Casimir bounds for a Heisenberg magnet on a tree of eight sites

Site i has spin sᵢ and spin vector Sᵢ (ħ = 1). Enclose the lowest eigenvalue E₀ of
  (a) H = S₁·S₂ + S₂·S₃ + S₃·S₄ + S₄·S₅ + S₅·S₆ + S₅·S₇ + S₇·S₈, with all spins 3/2
  (b) H = 3S₁·S₂ + S₂·S₃ + S₃·S₄ + S₄·S₅ + S₅·S₆ + S₅·S₇ + S₇·S₈, with spin 1/2 on sites 1, 2, 3 and 4; 1 on sites 5, 6, 7 and 8
  (c) H = 2S₁·S₂ + 2S₂·S₃ + 2S₃·S₄ + 3S₄·S₅ − S₅·S₆ − S₅·S₇ − S₇·S₈, with all spins 1/2

Bounds are rounded outwards (lower ones down, upper ones up). Percentages come from the rounded numbers as printed.

(a) Giving each term its own lowest eigenvalue, E₀ ≥ −105/4. Larger blocks can do better, and the addition of angular momenta solves some of them.

If the spins of two groups of sites add up to p ≥ q, the scalar product of their spin vectors is at least −q(p + 1). Allowing stars (a site with some of its neighbours), write H as the sum of the left sides in
  S₃·S₄ ≥ −(3/2)·(5/2) = −15/4
  S₇·S₈ ≥ −15/4
  S₂·(S₁ + S₃) ≥ −(3/2)·4 = −6
  S₅·(S₄ + S₆ + S₇) ≥ −(3/2)·(11/2) = −33/4
So E₀ ≥ −87/4 = −21.75.

For an upper bound, take the state with
  S₁ + S₃ (spin 3) and S₂ coupled to spin 3/2 up, with scalar product −6 and ⟨S₁ᶻ⟩ = ⟨S₃ᶻ⟩ = 6/5, ⟨S₂ᶻ⟩ = −9/10
  S₅ + S₈ (spin 3) and S₄ + S₆ + S₇ (spin 9/2) coupled to spin 3/2 down, with scalar product −33/2 and ⟨S₄ᶻ⟩ = ⟨S₆ᶻ⟩ = ⟨S₇ᶻ⟩ = −11/10, ⟨S₅ᶻ⟩ = ⟨S₈ᶻ⟩ = 9/10
In a group of sites at its largest spin p, Sᵢ acts as sᵢ/p times the group's spin, and an inner bond gives sᵢsⱼ. The moments follow from a rule: if spins p and q are coupled to total spin S with Sᶻ = S, the first has the mean z component [S(S+1) + p(p+1) − q(q+1)]/(2S + 2). A bond between separate factors of the state gives ⟨Sᵢᶻ⟩⟨Sⱼᶻ⟩. This gives ⟨H⟩ = −3 − 3 + (6/5)·(−11/10) − 11/4 − 11/4 − 11/4 − 11/4 = −18.32.

Hence −21.75 ≤ E₀ ≤ −18.32, a gap of 19% of the trial energy's depth below the spectrum's mean (at 0).

(b) Term by term, E₀ ≥ −43/4.

Allowing stars, write H as the sum of the left sides in
  2S₁·S₂ ≥ −2·(1/2)·(3/2) = −3/2
  S₃·S₄ ≥ −(1/2)·(3/2) = −3/4
  S₇·S₈ ≥ −1·2 = −2
  S₂·(S₁ + S₃) ≥ −(1/2)·2 = −1
  S₅·(S₄ + S₆ + S₇) ≥ −1·(7/2) = −7/2
The shared terms add up: 2 + 1 = 3 for S₁·S₂. So E₀ ≥ −35/4 = −8.75.

For an upper bound, take the state with
  S₆ + S₇ (spin 2) and S₅ + S₈ (spin 2) coupled to spin 0, with scalar product −6
  the singlets S₁·S₂ = S₃·S₄ = −3/4
This gives ⟨H⟩ = 3·(−3/4) − 3/4 − 3/2 − 3/2 − 3/2 = −15/2 = −7.5.

Hence −8.75 ≤ E₀ ≤ −7.5, a gap of 17% of the trial energy's depth below the spectrum's mean (at 0). Numerically (uncertified) E₀ ≈ −7.9608, so the lower bound has 63% of the slack.

(c) Term by term, E₀ ≥ −15/2.

Allowing stars, write H as the sum of the left sides in
  −S₅·S₆ ≥ −1/4
  −S₅·S₇ ≥ −1/4
  −S₇·S₈ ≥ −1/4
  S₄·S₅ ≥ −3/4
  2S₂·(S₁ + S₃) ≥ −2·(1/2)·2 = −2
  2S₄·(S₃ + S₅) ≥ −2
Here 1 + 2 = 3 for S₄·S₅. So E₀ ≥ −11/2 = −5.5.

For an upper bound, take the state with
  S₄ and S₃ + S₅ (spin 1) coupled to spin 1/2 up, with scalar product −1 and ⟨S₃ᶻ⟩ = ⟨S₅ᶻ⟩ = 1/3, ⟨S₄ᶻ⟩ = −1/6
  the singlet S₁·S₂ = −3/4
  S₆ᶻ = S₇ᶻ = S₈ᶻ = 1/2
This gives ⟨H⟩ = 2·(−3/4) + 2·(−1/2) + 3·(−1/2) − (1/3)·(1/2) − (1/3)·(1/2) − (1/2)·(1/2) = −55/12 ≤ −4.5833.

Hence −5.5 ≤ E₀ ≤ −4.5833, a gap of 20% of the trial energy's depth below the spectrum's mean (at 0). Numerically E₀ ≈ −4.9985, so the lower bound has 55% of the slack.